Lattice gas on the lattice of corner-sharing octahedra, with a hard core, V₂′ and V₃

The infinite lattice of corner-sharing octahedra consists of the integer points (x, y, z) with exactly one odd coordinate, with metric R² = x² + y² + z². Each site has an occupation n = 0 or 1, and H = Σ V nᵢnⱼ, counting each pair once, with couplings labelled by symmetry class. No two particles may form a pair of class 1 or 2.

class | R² | example | pairs per site
1 | 2 | (1,0,0) to (0,1,0) | 4
2 | 4 | (0,1,0) to (2,1,0), ends share 2 class-1 neighbours | 2
2′ | 4 | (−1,0,0) to (1,0,0), ends share 4 class-1 neighbours | 1
3 | 6 | (2,1,0) to (0,0,1) | 8

Bound the least energy per site E₀ at each density θ from 0 to close packing, for (V₂′, V₃) = (20, 13) and (−3, 2).

With spatial averages θ = ⟨n⟩ and P = ⟨nᵢnⱼ⟩, the energy per site is E = V₂′P₂′ + 8V₃P₃. An inequality that holds in every state of a small cluster can be averaged over all the cluster's symmetry images. That makes it a linear constraint on these moments in any configuration, periodic or not. Below, a, b, c, … are the values on a cluster's sites, in order, and brackets give the classes of their pairs. Coexisting domains of two structures attain the chord between their points (θ, E). Kanamori's method proves a chord to be E₀ by writing E minus the chord as a sum of nonnegative terms.

For (20, 13), E = 20P₂′ + 104P₃. A search of periodic cells suggests these structures, with moments (θ, P₂′, P₃):
I: the empty lattice; (0, 0, 0); E = 0
II: particles only at (0,1,0), with periods (2,2,0), (2,0,2), (0,2,2) (6-site cell, space group I4/mmm); (1/6, 0, 0); E = 0
III: particles only at (0,0,−1), (2,1,0), (0,3,0), (0,0,1), (1,2,2), (3,2,2), with periods (4,0,0), (2,4,0), (2,0,4) (24-site cell, space group I4/mcm); (1/4, 1/6, 1/8); E = 49/3

Chord I–II is exact, as E = 20P₂′ + 104P₃ ≥ 0.
On the 6-site cluster a (1,0,0), b (0,1,0), c (2,1,0), d (1,2,0), e (0,0,1), f (2,0,1) [ab, ac, ad, ae, af, bc, bd, be, cd, cf, ef excluded; bf, ce, de, df in class 3], the integer N = a+b+c+d+e+f has ⟨N⟩ = 6θ and ⟨N²⟩ = 6θ + 8P₃, so (N−1)(N−2) ≥ 0 gives L₁ = 1 − 6θ + 4P₃ ≥ 0.
On the regular octahedron a (0,0,−1), b (0,−1,0), c (−1,0,0), d (1,0,0), e (0,1,0), f (0,0,1) [ab, ac, ad, ae, bc, bd, bf, ce, cf, de, df, ef excluded; af, be, cd in 2′], N = a+b+c+d+e+f has ⟨N⟩ = 6θ and ⟨N²⟩ = 6θ + 6P₂′, so (N−1)(N−2) ≥ 0 gives L₂ = 1 − 6θ + 3P₂′ ≥ 0.
Chord II–III is exact, as E − (196θ − 98/3) = 26L₁ + (20/3)L₂ ≥ 0.
On (2,1,0), (1,2,0), (0,0,1) [ab excluded; ac, bc in 3], (a+b−c)(a+b−c−1) ≥ 0 gives L₃ = θ − 2P₃ ≥ 0.
Also 1/4 − θ = (1/4)L₁ + (1/2)L₃, so III is close-packed.

So at chemical potential μ the ground state has θ = 1/6 for 0 < μ < 196. A linear program at fixed θ also bounds E₀, starting from the range that the one-site moment leaves each term alone (Fréchet's inequalities). The table gives its bound at the θ of II and III as larger clusters are admitted, and the worst gap there, relative to |E| = 49/3 of III.

θ | 1/6 | 1/4 | gap
each term alone (Fréchet) | 0 | 0 | 100%
plus L on ≤ 3 sites | 0 | 0 | 100%
plus L on ≤ 6 sites | 0 | 49/3 | 0

For (−3, 2), E = −3P₂′ + 16P₃. The candidates are:
I: θ = 0, E = 0
IV: particles only where y + z ≡ 0 mod 4 (6-site cell, space group P4/mmm); (1/6, 1/6, 0); E = −1/2
V: particles only at (2,1,0), (2,3,0), (0,0,1), (1,2,2), (3,2,2), (0,0,3), with periods (4,0,0), (0,4,0), (0,0,4) (24-site cell, space group Pm-3n); (1/4, 1/4, 1/8); E = 5/4

On (−1,0,0), (1,0,0) [in class 2′], L₄ = ⟨b(1−a)⟩ = θ − P₂′ ≥ 0.
Chord I–IV is exact, as E + 3θ = 3L₄ + 16P₃ ≥ 0.
Chord IV–V is exact, as E − (21θ − 4) = 4L₁ + 3L₄ ≥ 0.
So θ = 1/6 for −3 < μ < 21. At θ = 1/4 the linear program's bound, with Fréchet's inequalities always kept, drops from 5/4 to −3/4 without L₁. No other single L matters there.

The searches whose results were kept took 0.04 s, with candidate clusters and inequalities already listed.